Forces and potentials from energy bounds for ¹A₁, ³B₂ and ¹B₂ in He₂H₂⁴⁺ (square, R = 1.5 bohr)

Two electrons move in the continuum around fixed nuclei: He(1), He(2), H(1) and H(2) go round a square of side R, where R = 1.5. In atomic units Ĥ = h₁ + h₂ + 1/r₁₂, with h = −∇²/2 − 2/r_He(1) − 2/r_He(2) − 1/r_H(1) − 1/r_H(2). Energies omit the nuclear repulsion, 1/1.5 + 2·2/1.5 + 4/1.5 + 2·2/2.121 ≈ 7.886. The point group is C2v, with He(1) at (0, 0.75, 0.50), He(2) at (0, −0.75, 0.50), H(1) at (0, −0.75, −1.00) and H(2) at (0, 0.75, −1.00). In each of the sectors ¹A₁ (totally symmetric), ³B₂ (transforming like y) and ¹B₂, the levels are E₀ ≤ E₁ ≤ …, with each multiplet counted once. What does an enclosure of E₀ prove about the exact state?

Bounds are rounded outwards (lower ones and ρ down, upper ones up), and the factor 2λ + 2c − s is rounded up. Relative widths come from the printed numbers.

Certified lower bounds on the levels of h include −4.855 (1a₁), −3.962 (1b₂), −3.250 (2a₁) and −2.365 (2b₂). Their sums bound the levels of Ĥ, as the repulsion is positive. Bazley's projection, 1/r₁₂ ≥ (Q r₁₂ Q)⁻¹ with Q spanned by the pairs of 39 orbitals, restores part of it:

sector | some low configurations without repulsion | Bazley's E₀ ≥ | Bazley's E₁ ≥
¹A₁ | (1a₁)² −9.710, 1a₁ 2a₁ −8.105, (1b₂)² −7.924 | −8.806 | −7.410
³B₂ | 1a₁ 1b₂ −8.817, 1a₁ 2b₂ −7.220, 1b₂ 2a₁ −7.212 | −8.189 | −6.707
¹B₂ | 1a₁ 1b₂ −8.817, 1a₁ 2b₂ −7.220, 1b₂ 2a₁ −7.212 | −7.723 | −6.756

A normalized ψ of K correlated Gaussians has λ = ⟨Ĥ⟩ and r = (Ĥ − λ)ψ. Even with half its kinetic energy, h is certified to stay above −7.2. So with T the electrons' kinetic energy and any s > 0, Ĥ + c ≥ (T + s)/2 for c = 14.4 + s/2. Given ρ ≤ E₁ and μ ≥ ⟨r|(Ĥ + c)⁻¹|r⟩, the weighted Temple inequality bounds λ − E₀ by ε = μ(ρ + c)/(ρ − λ). Where Bazley's bound on E₀ is closer, ε is the distance to that. The part χ of ψ orthogonal to the exact state lies above ρ and has ⟨χ|Ĥ − E₀|χ⟩ ≤ ε, so ‖χ‖² ≤ b = ε/(ρ − λ) and ⟨χ|T|χ⟩ ≤ τ = 2ε + (2λ + 2c − s)b. By hydrogen's inequality ⟨χ|1/r|χ⟩ ≤ ‖χ‖‖∇χ‖, its 1/r₁₂ is at most √(bτ), and its Σ1/r over both electrons twice that. For an operator A ≥ 0, √⟨A⟩ obeys the triangle inequality, so the exact mean lies between the two values (√⟨ψ|A|ψ⟩ ± √⟨χ|A|χ⟩)², once the larger is divided by 1 − b. Each step is rounded outwards, with μ covering the rounding of λ, and each ± has one more unit in its last digit for the rounding of the root before it.

¹A₁ has ρ = −7.41, s = 2 and c = 15.4. Some smaller bases give:

K | λ | μ | ε | b | τ | √(T in ψ) ± √τ | exact T
32 | −8.7667 | 0.00212 | 0.0125 | 0.00922 | 0.129 | 1.836 ± 0.361 | [2.1, 4.9]
64 | −8.76749 | 0.000313 | 0.00185 | 0.00137 | 0.0192 | 1.836 ± 0.140 | [2.8, 4.0]
128 | −8.767594 | 3.65×10⁻⁵ | 0.000215 | 0.000159 | 0.00223 | 1.8357 ± 0.0474 | [3.19, 3.55]

At K = 256 (100 s), λ = −8.7676056 and μ = 4.92×10⁻⁶. Rounding up, ε = 0.0000290, b = 0.0000290/1.3576056 = 2.14×10⁻⁵, τ = 2·0.0000290 + 11.27·2.14×10⁻⁵ = 0.000300 and √(bτ) = 8.02×10⁻⁵.

A | mean in ψ | its root ± √(bound in χ) | exact mean | relative width
T | 3.36985 | 1.8357 ± 0.0175 | [3.30, 3.44] | 4.2%
1/r₁₂ | 0.845430 | 0.91947 ± 0.00897 | [0.829, 0.863] | 4.0%
Σ1/r_He(1) | 2.59345 | 1.6104 ± 0.0128 | [2.552, 2.635] | 3.2%
Σ1/r_H(1) | 1.30454 | 1.1422 ± 0.0128 | [1.275, 1.335] | 4.6%

³B₂ has ρ = −6.707, s = 2 and c = 15.4. Some smaller bases give:

K | λ | μ | ε | b | τ | √(T in ψ) ± √τ | exact T
32 | −8.17726 | 0.00130 | 0.00769 | 0.00524 | 0.0807 | 2.125 ± 0.286 | [3.3, 5.9]
64 | −8.177727 | 0.000168 | 0.000993 | 0.000676 | 0.0105 | 2.125 ± 0.104 | [4.08, 4.98]
128 | −8.177784 | 2.26×10⁻⁵ | 0.000134 | 9.12×10⁻⁵ | 0.00141 | 2.1251 ± 0.0377 | [4.35, 4.68]

At K = 256 (100 s), λ = −8.1777910 and μ = 3.34×10⁻⁶. Rounding up, ε = 0.0000198, b = 0.0000198/1.4707910 = 1.35×10⁻⁵, τ = 2·0.0000198 + 12.45·1.35×10⁻⁵ = 0.000208 and √(bτ) = 5.30×10⁻⁵.

A | mean in ψ | its root ± √(bound in χ) | exact mean | relative width
T | 4.51603 | 2.1251 ± 0.0146 | [4.45, 4.58] | 2.9%
1/r₁₂ | 0.619629 | 0.78717 ± 0.00730 | [0.608, 0.632] | 3.9%
Σ1/r_He(1) | 2.70291 | 1.6441 ± 0.0104 | [2.668, 2.738] | 2.6%
Σ1/r_H(1) | 1.25091 | 1.1184 ± 0.0104 | [1.227, 1.275] | 3.8%

¹B₂ has ρ = −6.756, s = 2 and c = 15.4. Some smaller bases give:

K | λ | μ | ε | b | τ | √(T in ψ) ± √τ | exact T
32 | −7.6425 | 0.00288 | 0.0281 | 0.0317 | 0.485 | 1.951 ± 0.698 | [1.5, 7.3]
64 | −7.64358 | 0.000438 | 0.00427 | 0.00482 | 0.0738 | 1.951 ± 0.273 | [2.8, 5.0]
128 | −7.643728 | 5.36×10⁻⁵ | 0.000522 | 0.000589 | 0.00901 | 1.9509 ± 0.0951 | [3.44, 4.19]

At K = 256 (110 s), λ = −7.6437453 and μ = 8.12×10⁻⁶. Rounding up, ε = 0.0000791, b = 0.0000791/0.8877453 = 8.92×10⁻⁵, τ = 2·0.0000791 + 13.52·8.92×10⁻⁵ = 0.00137 and √(bτ) = 0.000350.

A | mean in ψ | its root ± √(bound in χ) | exact mean | relative width
T | 3.80596 | 1.9509 ± 0.0372 | [3.66, 3.96] | 7.9%
1/r₁₂ | 1.03860 | 1.0191 ± 0.0189 | [1.000, 1.078] | 7.5%
Σ1/r_He(1) | 2.47187 | 1.5722 ± 0.0266 | [2.38, 2.56] | 7.3%
Σ1/r_H(1) | 1.30041 | 1.1404 ± 0.0266 | [1.24, 1.37] | 10%

The total energy E is E₀ ∈ [λ − ε, λ] plus the centres' own [7.8856, 7.8857]. The virial theorem gives the force on a uniform stretch, −R dE/dR = E + ⟨T⟩:

state | E | E + ⟨T⟩ | dE/dR | the frame tends to
¹A₁ | [−0.8821, −0.8819] | [2.4179, 2.5581] | [−1.706, −1.611] | expand
³B₂ | [−0.2923, −0.2920] | [4.1577, 4.2880] | [−2.859, −2.771] | expand
¹B₂ | [0.2417, 0.2420] | [3.9017, 4.2020] | [−2.81, −2.60] | expand

The exact means are ordered (with overlapping ones in braces) as follows.
T: ¹A₁ < ¹B₂ < ³B₂
1/r₁₂: ³B₂ < ¹A₁ < ¹B₂
Σ1/r_He(1): {¹B₂, ¹A₁} < ³B₂
Σ1/r_H(1): {³B₂, ¹B₂, ¹A₁}